Lowest energy at 2 flux quanta per cell in a square lattice with plane group p4

A spinless charge in the infinite plane has H = (−i∇ − A)² + V, with

V = −0.05 C₁ − 0.1 C₂ − 0.05 C₃
C₁ = cos x + cos y
C₂ = cos x cos y
C₃ = cos(2x − y) + cos(x + 2y)

Lengths are in units of a/2π and energies of (2πħ/a)²/2m, for a square of side a. Reciprocal vectors G = (h, j) have integer entries, and |G|² = h² + j². The field B = curl A is uniform, and B times the cell's area is 2π × 2. Bound the bottom E₀ of the spectrum.

Bounds are rounded outwards (lower ones down, upper ones up) unless marked ≈, and the factors exp(−X/2) and √(1 − exp(−X)) below are rounded up. Percentages come from the printed numbers.

The cell's area is 4π², so B ≈ 0.31830989, and without V the Landau levels are (2n + 1)B. Term by term, V ≥ v = −(0.05×2 + 0.1×1 + 0.05×2) = −0.3. Hence E₀ ≥ B + v ≥ 0.0183. By the diamagnetic inequality, E₀ is also at least its value with no field, which plane waves put above −0.0047. To mix the two, let K = (−i∇ − A)² ≥ B and write H = 0.8K + (0.2K + V). The bracket is at least the bottom of −0.2∇² + V, which plane waves put above −0.0319. So E₀ ≥ 0.8B − 0.0319 ≥ 0.2227, better than either.

Let P project on the lowest Landau level. It turns a wave exp(iG·r) into exp(−X/2) times a unitary, with X = |G|²/2B. These are the waves of V and V²:

wave | G² | sum of coefficients' sizes ≤ | X | exp(−X/2) ≤
C₁ | 1 | 2 | 1.571 | 0.456
C₂ | 2 | 1 | 3.142 | 0.208
C₃ | 5 | 2 | 7.85 | 0.020
C₄ = cos 2x + cos 2y | 4 | 2 | 6.28 | 0.044
C₅ = cos(2x + y) + cos(x − 2y) | 5 | 2 | 7.85 | 0.020
C₆ = cos 2x cos 2y | 8 | 1 | 12.6 | 0.002
C₇ = cos 3x + cos 3y | 9 | 2 | 14.1 | 0.001
C₈ = cos(3x + y) + cos(x − 3y) | 10 | 2 | 15.7 | 0.001
C₉ = cos(3x − y) + cos(x + 3y) | 10 | 2 | 15.7 | 0.001
C₁₀ = cos(3x − 2y) + cos(2x + 3y) | 13 | 2 | 20.4 | 0.001
C₁₁ = cos(4x − 2y) + cos(2x + 4y) | 20 | 2 | 31.4 | 0.001

So ‖PVP‖ ≤ 0.1×0.456 + 0.1×0.208 + 0.1×0.02 = 0.0684. Each wave leaks out of the level with amplitude √(1 − exp(−X)), so the squared coupling to higher levels is at most (0.1×0.891 + 0.1×0.979 + 0.1×1)² ≤ 0.0824. It's also at most ‖PV²P‖, and
V² = 0.0075 + 0.0075 C₁ + 0.01 C₂ + 0.0025 C₃ + 0.00625 C₄ + 0.005 C₅ + 0.0075 C₆ + 0.0025 C₇ + 0.0025 C₈ + 0.0025 C₉ + 0.0025 C₁₀ + 0.00125 C₁₁
makes that at most 0.0075 + 0.015×0.456 + 0.01×0.208 + 0.005×0.02 + 0.0125×0.044 + 0.01×0.02 + 0.0075×0.002 + 0.005×0.001 + 0.005×0.001 + 0.005×0.001 + 0.005×0.001 + 0.0025×0.001 ≤ 0.0174. The two blocks of H are at least B − 0.0684 ≥ 0.24990 and 3B + v ≥ 0.65492. The 2×2 matrix with that diagonal and squared coupling 0.0174 gives E₀ ≥ 0.2107, which is no improvement. From above, the level's Gaussian state damps each wave by exp(−X). Centred at (0, 0)π, where C₁ ≈ 2.00, C₂ ≈ 1.00 and C₃ ≈ 2.00, it gives E₀ ≤ 0.2932.

The unitaries for (1, 0) and (0, 1) commute up to exp(±2πi × 1/2), so they reduce to 2×2 clock and shift matrices, times phases exp(iθ₁) and exp(iθ₂). Now let P keep N levels. At each θ, Ritz's method gives an upper bound. Any E < (2N + 1)B + v is a lower one if no eigenvalue falls below it on subtracting [PV²P − (PVP)²]/[(2N + 1)B + v − E] (Schur). The best state's energy is stationary in θ, so a grid of half-spacing δ misses it by at most ½Σ|V(G)|(|h| + |j|)²δ² ≈ 0.700δ², an allowance that the lower bounds include.

N | (2N + 1)B + v | E₀ ≥ | E₀ ≤ | width/(B − E₀) | allowance for θ | time
1 | 0.65 | 0.2573 | 0.2875 | 79% | 0.00059 | 0.8 s
2 | 1.29 | 0.2758 | 0.2875 | 31% | 6.6×10⁻⁵ | 2.3 s
4 | 2.56 | 0.2794 | 0.2815 | 5.5% | 7.3×10⁻⁶ | 2.5 s
8 | 5.11 | 0.28021 | 0.28060 | 1.0% | 7.3×10⁻⁶ | 3.2 s
32 | 20.39 | 0.2802735 | 0.2802809 | 0.019% | 7.3×10⁻⁶ | 14 s

So 0.2802735 ≤ E₀ ≤ 0.2802809, and the lattice lowers the energy by between 0.0380289 and 0.0380364. The lowest level's upper bound alone finds 81% of the proved 0.0380289. At other fields:

flux quanta | B | E₀ | B − E₀
0 | 0 | [−0.0047, −0.0046] | [0.0046, 0.0047]
1 | 0.15915 | [0.1366, 0.1367] | [0.0224, 0.0226]
2 | 0.31830989 | [0.2802735, 0.2802809] | [0.0380289, 0.0380364]
4 | 0.63662 | [0.5597, 0.5599] | [0.0767, 0.0770]